Hydrogen in a hard sphere with a field gradient and a magnetic field

In atomic units and without spin, H = ½(p + A)² − 1/r + 0.02(2z² − x² − y²), with A = 0.25(−y, x, 0), in the continuum ball r < 4, with ψ = 0 at its wall. Enclose E, the lowest level with L_z = 0 and even parity in z. Levels are counted within that sector.

Bounds are rounded outwards (lower ones and floors down, upper ones up). Gaps come from the printed numbers.

Split off U = 0.02(2z² − x² − y²) + 0.03125(x² + y²), which is at least −0.32 in the ball. The rest, including 0.25L_z, separates, and local energies bound its first levels:
level | orbital | at least | with U = −0.32
1 | 1s | −0.4833 | −0.8033
2 | 2s | 0.4202 | 0.1002
3 | 3d | 0.6213 | 0.3013
4 | 5g | 1.7299 | 1.4099

Try f = (4 − r)Y(0, 0), where Y(ℓ, m) are normalized spherical harmonics with Condon–Shortley signs.
  (2z² − x² − y²)Y(0, 0) = r²[(2√5/5)Y(2, 0)], and ⟨r²⟩ = 32/7.
  (x² + y²)Y(0, 0) = r²[(2/3)Y(0, 0) − (2√5/15)Y(2, 0)], and ⟨r²⟩ = 32/7.
With ⟨½p²⟩ = 5/16 and ⟨1/r⟩ = 5/8, E ≤ 0.3125 − 0.625 + 2/21 ≤ −0.2172, and the variance is 0.2209. Temple's bound E ≥ ⟨H⟩ − variance/(ρ − ⟨H⟩) needs a floor ρ under level 2 but above ⟨H⟩, and 0.1002 is one.

To raise it, replace U by sU − 0.32(1 − s), so that every level rises with s. A floor ρ for one level then stays valid at larger s. There, each negative root of (H − ρ)v = μ(H − ρ)²v in a basis gives a floor ρ + 1/μ for one of the levels below (Lehmann). With 56 polynomials, and each s chosen beforehand from their Ritz values:
s | floor used | new floors, from level 1 | seconds, given the matrices
1 | 1.4099 for level 4 | −0.4387, 0.5272, 0.7985 | 0.003
With ρ = 0.5272 as the floor for level 2, the single function f gives E ≥ −0.21726 − 0.2209/0.7445 ≥ −0.52. Three orthogonal functions, each normalized, do better:
function | row of H | row of H² | coefficient
(4 − r)Y(0, 0) | −0.217, 0.394, 0.047 | 0.2681, 0.0951, 0.0537 | 10
(4 − r)(r − 2)Y(0, 0) | 0.394, 0.549, 0.050 | 0.0951, 1.1844, 0.1336 | −1
r²(4 − r)Y(2, 0) | 0.047, 0.050, 0.964 | 0.0537, 0.1336, 1.6012 | −1
That mixture has ⟨H⟩ ≈ −28.907/102 ≈ −0.2834, ⟨H²⟩ ≈ 26.8868/102 ≈ 0.26360 and variance 0.1833, so −0.51 ≤ E ≤ −0.28.

Lehmann's lower bound is Temple's for the best mixture. Here it and Ritz's upper bound use polynomials in r, x, y and z that vanish at the wall, and Δ ≈ 0.966 is the distance to level 2.
degree | functions | Lehmann from 0.1002 | Lehmann from 0.5272 | Ritz | gap/Δ | seconds, given the matrices
1 | 1 | −0.92 | −0.52 | −0.21 | 0.32 | 0.003
2 | 2 | −0.69 | −0.51 | −0.38 | 0.13 | 0.003
3 | 4 | −0.527 | −0.478 | −0.432 | 0.048 | 0.004
4 | 6 | −0.4468 | −0.43884 | −0.43829 | 5.7e-4 | 0.004
5 | 9 | −0.43905 | −0.43878 | −0.43863 | 1.6e-4 | 0.004
7 | 16 | −0.43864422 | −0.43864383 | −0.43864339 | 4.6e-7 | 0.004

The best function has ⟨2z² − x² − y²⟩ ≈ −0.104 (f has 0) and ⟨x² + y²⟩ ≈ 1.42 (f has 3.05), and its largest weights are 0.99958 on Y(0, 0), 4.1e-4 on Y(2, 0) and 1.8e-7 on Y(4, 0) (uncertified).

Scaling the applied fields:
factor | steps in s | level 2's floor before | after | lower | upper
0.1 | 0 | 0.3882 | 0.3882 | −0.482819 | −0.482818
0.3 | 1 | 0.3242 | 0.4275 | −0.479207 | −0.479205
0.7 | 1 | 0.1962 | 0.4687 | −0.461125 | −0.461124
1 | 1 | 0.1002 | 0.5272 | −0.438644 | −0.438643
1.3 | 1 | 0.0042 | 0.6092 | −0.409560 | −0.409559